Free energy of a lattice gas with plaquette interactions

Each site of the infinite square lattice is empty (0) or occupied (1). Every 2×2 block has Boltzmann weight 1 with no particle or three particles; 2 with one particle, just a pair along x or just a diagonal pair; and is otherwise forbidden. Bound κ = lim Z^(1/N), where Z sums these weights on a rectangle of N sites with free boundaries. The free energy per site is −kT ln κ.

Bounds are rounded outwards (lower ones down, upper ones up), and the gaps between them come from the printed numbers.

Let λₙ and μₙ be the growth factors of Z per row on an open strip and on a cylinder, with rows of n sites along x. Building Z column by column instead uses a matrix S that is symmetric, because the weights are mirror symmetric. Rayleigh's principle for S, with half of a strip as trial vector, gives κ^(n−m) ≥ λₙ/λₘ for odd m < n, and tr Sⁿ gives κⁿ ≤ μₙ for even n (Calkin–Wilf).

Each growth factor is the top eigenvalue of a transfer matrix T. Rows equivalent under spatial symmetry form one class. Entry (i, j) sums the weights of all rows of class j that can follow one of class i. Rows that are forbidden, or that nothing can follow, are left out.

Strip of 1, on 0, 1: T = [1 1; 1 1], so λ₁ = 2.
Strip of 2, on 00, 01, 11: T = [1 4 2; 2 2 1; 2 2 0] has the characteristic factor x³ − 3x² − 12x − 6, so λ₂ ≈ 5.4188.
Cylinder of 2, joined both ways round, on 00, 01, 11: T = [1 8 4; 4 4 1; 4 2 0] has the characteristic factor x³ − 5x² − 46x + 2, so μ₂ ≈ 9.7142.
Strip of 3, on 000, 001, 010, 011, 101, 111: T = [1 4 4 8 4 4; 2 4 4 6 0 2; 4 8 0 0 4 1; 4 6 0 1 2 0; 4 0 4 4 0 1; 4 4 1 0 1 0] maps (51, 40, 40, 32, 31, 26) to (855, 666, 674, 538, 518, 435), so 666/40 ≤ λ₃ ≤ 674/40. Numerically, λ₃ ≈ 16.746.
Cylinder of 3, on 000, 001, 011, 111: T = [1 12 24 8; 4 16 8 2; 8 8 4 0; 8 6 0 0] maps (51, 40, 30, 23) to (1435, 1130, 848, 648), so 1435/51 ≤ μ₃ ≤ 848/30. Numerically, μ₃ ≈ 28.223.
Strip of 4, on 0000, 0001, 0010, 0011, 0101, 0110, 0111, 1001, 1011, 1111: T = [1 4 8 8 16 8 16 4 16 8; 2 4 12 10 8 8 12 0 4 4; 4 12 8 8 8 0 2 8 8 2; 4 10 8 8 4 2 2 4 4 0; 8 8 8 4 8 0 2 0 4 1; 8 16 0 4 0 0 0 8 4 0; 8 12 2 2 2 0 0 4 1 0; 4 0 16 8 0 8 8 0 0 2; 8 4 8 4 4 2 1 0 2 0; 8 8 4 0 2 0 0 2 0 0] maps (33, 26, 26, 21, 20, 19, 16, 20, 16, 13) to (1681, 1312, 1326, 1062, 1033, 988, 806, 1022, 826, 656), so 806/16 ≤ λ₄ ≤ 988/19. Numerically, λ₄ ≈ 50.959.
Cylinder of 4, on 0000, 0001, 0011, 0101, 0111, 1111: T = [1 16 32 32 64 16; 4 32 32 16 20 4; 8 32 24 0 8 0; 16 32 0 16 8 1; 16 20 8 4 1 0; 16 16 0 2 0 0] maps (44, 35, 26, 28, 20, 15) to (3852, 3036, 2256, 2447, 1744, 1320), so 3036/35 ≤ μ₄ ≤ 1320/15. Numerically, μ₄ ≈ 87.028.

Each eigenvalue lies between a Rayleigh quotient and the largest ratio (Tv)ᵢ/vᵢ of a positive vector (Collatz–Wielandt), and what follows uses those enclosures unrounded, or the exact values. The table skips some odd n, takes the best m, and gives the least gap so far in ln κ over the estimated entropy, Δ ≈ 0.499 per site.
n | m | κ ≥ | κ ≤ | gap/Δ | time
2 | 1 | 2.7094 | 3.1168 | 28% | <0.01 s
3 | 1 | 2.8936 | – | 15% | <0.01 s
4 | 3 | 3.0430 | 3.0544 | 0.75% | <0.01 s
5 | 3 | 3.0490 | – | 0.35% | <0.01 s
6 | 5 | 3.05251 | 3.05304 | 0.035% | <0.01 s
8 | 7 | 3.052967 | 3.052993 | 0.0017% | <0.01 s
10 | 9 | 3.0529897 | 3.0529910 | 8.5×10⁻⁵% | 0.01 s
12 | 11 | 3.052990871 | 3.052990930 | 3.9×10⁻⁶% | 0.03 s
13 | 11 | 3.052990905 | – | 1.6×10⁻⁶% | 0.03 s

Parity matters here: λ₃/λ₂ = 3.090 exceeds κ and μ₃^(1/3) = 3.0446 is below κ. Strips and cylinders with rows along y give 3.05269 ≤ κ ≤ 3.05322 up to n = 10.

Altogether 3.052990905 ≤ κ ≤ 3.052990930, so 1.1161217347 ≤ ln κ ≤ 1.1161217429. With all weights raised to the powers 1 ∓ 0.0002, μ₁₂ gives κ ≤ 3.052614395 and κ ≤ 3.053367520. As ln κ is convex in that power, chords to κ ≥ 3.052990905 bound its slope, the mean log weight per site: 0.616662 ≤ ⟨ln w⟩ ≤ 0.616759. So the entropy has 0.499362 ≤ ln κ − ⟨ln w⟩ ≤ 0.499460.